Entropy of a four-state model with anisotropic exclusions on the square lattice

Each site of the infinite square lattice is in one of the states a, b, c, d. Neighbours along x may not form the pairs ad, bb, cc or cd, and neighbours along y may not form the pairs ab, bb or cd, in either order. All allowed configurations have weight 1. Bound κ = lim Z^(1/N), where Z sums these weights on a rectangle of N sites with free boundaries. The entropy per site is ln κ.

Bounds are rounded outwards (lower ones down, upper ones up), and the gaps between them come from the printed numbers.

Let λₙ and μₙ be the growth factors of Z per row on an open strip and on a cylinder, with rows of n sites along y. Building Z column by column instead uses a matrix S that is symmetric, because the weights are mirror symmetric. Rayleigh's principle for S, with half of a strip as trial vector, gives κ^(n−m) ≥ λₙ/λₘ for odd m < n, and tr Sⁿ gives κⁿ ≤ μₙ for even n (Calkin–Wilf).

Each growth factor is the top eigenvalue of a transfer matrix T. Rows equivalent under spatial symmetry form one class. Entry (i, j) sums the weights of all rows of class j that can follow one of class i. Rows that are forbidden, or that nothing can follow, are left out.

Strip of 1, on a, b, c, d: T = [1 1 1 0; 1 0 1 1; 1 1 0 0; 0 1 0 1] has the characteristic factor x⁴ − 2x³ − 3x² + 3x + 2, so λ₁ ≈ 2.5962.
Strip of 2, on aa, ac, ad, bc, bd, cc, dd: T = [1 2 0 2 0 1 0; 1 1 0 1 0 0 0; 0 0 1 1 1 0 0; 1 1 1 1 1 0 0; 0 0 1 1 1 0 1; 1 0 0 0 0 0 0; 0 0 0 0 2 0 1] maps (49, 29, 21, 40, 25, 12, 16) to (199, 118, 86, 164, 102, 49, 66), so 199/49 ≤ λ₂ ≤ 66/16. Numerically, λ₂ ≈ 4.0827. Closing it changes nothing, so μ₂ = λ₂.
Cylinder of 3, on aaa, aac, aad, acc, add, bcc, bdd, ccc, ddd: T = [1 3 0 3 0 3 0 1 0; 1 2 0 1 0 1 0 0 0; 0 0 1 0 0 1 0 0 0; 1 1 0 0 0 0 0 0 0; 0 0 0 0 1 0 1 0 0; 1 1 1 0 0 0 0 0 0; 0 0 0 0 1 0 2 0 1; 1 0 0 0 0 0 0 0 0; 0 0 0 0 0 0 3 0 1] has the characteristic factor x⁶ − 4x⁵ − 8x⁴ + 17x³ + 4x² − 5x − 1, so μ₃ ≈ 4.8997.

Each eigenvalue lies between a Rayleigh quotient and the largest ratio (Tv)ᵢ/vᵢ of a positive vector (Collatz–Wielandt), and what follows uses those enclosures unrounded, or the exact values. The table takes the best m, and gives the least gap so far in ln κ over the entropy, Δ ≈ 0.55 per site. The time at n = 5 includes finding μ₅.
n | m | κ ≥ | κ ≤ | gap/Δ | time
2 | 1 | 1.5726 | 2.0206 | 46% | <0.01 s
3 | 1 | 1.6658 | – | 35% | <0.01 s
4 | 3 | 1.7167 | 1.7863 | 7.2% | <0.01 s
5 | 3 | 1.7283 | – | 6.0% | 0.02 s
6 | 5 | 1.7353 | 1.7533 | 1.9% | 0.06 s
7 | 5 | 1.7369 | – | 1.7% | 0.07 s
8 | 7 | 1.7380 | 1.7449 | 0.72% | 2 s
9 | 7 | 1.7382 | – | 0.70% | 2 s

Parity matters here: λ₃/λ₂ = 1.765 exceeds κ and μ₃^(1/3) = 1.698 is below κ. Strips and cylinders with rows along x give 1.727 ≤ κ ≤ 1.757 up to n = 6.

Altogether 1.7382 ≤ κ ≤ 1.7449, so 0.5528 ≤ ln κ ≤ 0.5567. With activities exp(∓0.2) for state a, μ₈ gives κ ≤ 1.6409 and κ ≤ 1.9623. By convexity, with κ ≥ 1.7382, its share ρ of the sites obeys 0.28 ≤ ρ ≤ 0.61.